Bounds from concavity in the Emery model on the CuO chain

Spin-½ holes move on an infinite one-dimensional lattice with sites A and B in each cell. A is copper, and the rest oxygen. Each cell's bonds, with the far end's cell offset in brackets, are A–B, B–A(1). Each site has two bonds.

  H = −Σ_bonds t T_ij + Σ_sites [U d_i + ε n_i],

with T_ij = Σ_σ (c†_iσ c_jσ + h.c.), n_i = n_i↑ + n_i↓ and d_i = n_i↑ n_i↓. Here t = 1; U = 6, ε = 0 on A; U = 3, ε = 4 on B. There are n = 3/8 holes per site, or 3/4 per cell, and e is the ground-state energy per site. Let x = 4 be the value of ε where it is not zero. What do energy bounds at other values of x prove about w = ⟨∂H/∂x⟩ per site, in any ground state at x = 4?

Bounds on e and w are rounded outwards (lower ones down, upper ones up). Gaps come from the printed numbers.

Here w = 0.5⟨n_i on B⟩, averaged over equivalent terms. The ground state at x = 4 is a trial state at any other x, so e(x) ≤ e(4) + (x − 4)w. A lower bound at a larger x therefore limits w from below, and one at a smaller x from above.

Lower bounds come from Anderson's argument. In a symmetry-averaged state equivalent terms have equal means, so one cell of H − μ Σ n_i has the same mean as any cluster operator h with the same total coefficient for each type of term. That mean is at least the lowest level of h over all particle numbers. The coefficients are optimized on the sites A0 B0 A1 B1, and then on A0 B0 A1 B1 A2 B2 A3, there with T_ij and S_i·S_j allowed on further pairs (S_i the spin at i), in 0.9 s a point. Sites are named by position, so B1 is site B of cell 1. Upper bounds are from matrix-product states of bond dimension up to 56. The gap between the two is given relative to the energy that the upper bound gains over uncorrelated sites, filled at random so as to minimize just the on-site terms. These have energy 0.

At x = 4, with sites numbered from 1 as listed, the coefficients on four sites, at μ = −0.24, round to
  h = −0.94 T_12 − 0.95 T_23 − 0.11 T_34 + 2.77 d_1 + 3.23 d_3 + 3.03 d_2 − 0.03 d_4 + 4.04 n_2 + 0.2 n_4 + 0.12 n_1 + 0.12 n_3.
With 0, 1, 2, … holes the lowest levels are about 0.00, −0.304, −0.301, −0.11, 0.11, 2.21, 5.16, 10.48, 17.96. The proved minimum gives e ≥ [−0.3037 − 0.24 × 0.75]/2 ≥ −0.2419. A separate certificate, not shown, has less rounded coefficients, and its own minimum over all particle numbers gives −0.2413.

At x = 8, the coefficients on four sites, at μ = −0.06, round to
  h = −0.98 T_12 − 0.99 T_23 − 0.03 T_34 + 2.95 d_1 + 3.05 d_3 + 3.11 d_2 − 0.11 d_4 + 7.96 n_2 + 0.1 n_4 + 0.03 n_1 + 0.03 n_3.
The levels are about 0.00, −0.209, −0.209, −0.14, −0.11, 2.52, 5.49, 13.94, 25.24. The proved minimum gives e ≥ [−0.2091 − 0.06 × 0.75]/2 ≥ −0.1271. A separate certificate with less rounded coefficients gives −0.1270.

The table's other lower bounds, including all those on 7 sites, come from separate certificates that are not shown. Unless stated otherwise, what follows uses the better lower bound in each row.
x | lower bound, 4 sites | lower bound, 7 sites | upper bound | gap
0 | −0.6812 | −0.6533 | – | –
1 | −0.5136 | −0.4870 | – | –
2 | −0.3896 | −0.3676 | −0.3543 | 3.8%
3 | −0.3020 | −0.2857 | – | –
4 | −0.2413 | −0.2297 | −0.2215 | 3.7%
6 | −0.1677 | −0.1618 | – | –
8 | −0.1270 | −0.1237 | −0.1197 | 3.3%
12 | −0.0848 | −0.0835 | – | –
16 | −0.0635 | −0.0628 | – | –

The chords from x = 4 are:
  to 0: w ≤ (−0.2215 + 0.6533)/4 ≤ 0.108
  to 1: w ≤ (−0.2215 + 0.4870)/3 ≤ 0.089
  to 2: w ≤ (−0.2215 + 0.3676)/2 ≤ 0.074
  to 3: w ≤ (−0.2215 + 0.2857) ≤ 0.065
  to 6: w ≥ (−0.1618 + 0.2215)/2 ≥ 0.029
  to 8: w ≥ (−0.1237 + 0.2215)/4 ≥ 0.024
  to 12: w ≥ (−0.0835 + 0.2215)/8 ≥ 0.017
  to 16: w ≥ (−0.0628 + 0.2215)/12 ≥ 0.013
So 0.029 ≤ w ≤ 0.065, from x = 6 and 3. The trial state has 0.045 (uncertified). With four sites the range is 0.026 to 0.081.

At x = 2 the best chords go to 3 and 1: w ≥ (−0.2857 + 0.3543) ≥ 0.068 and w ≤ (−0.3543 + 0.4870) ≤ 0.133, against 0.096 in the trial state.
At x = 8 the best chords go to 12 and 6: w ≥ (−0.0835 + 0.1197)/4 ≥ 0.009 and w ≤ (−0.1197 + 0.1618)/2 ≤ 0.022, against 0.014 in the trial state.
Thus w falls by at least 0.046 from x = 2 to 8. Concavity also fills in the table: e(5) is at least the average of −0.2297 and −0.1618, so at least −0.1958, and at most −0.2215 + 1 × (0.065) ≤ −0.1565.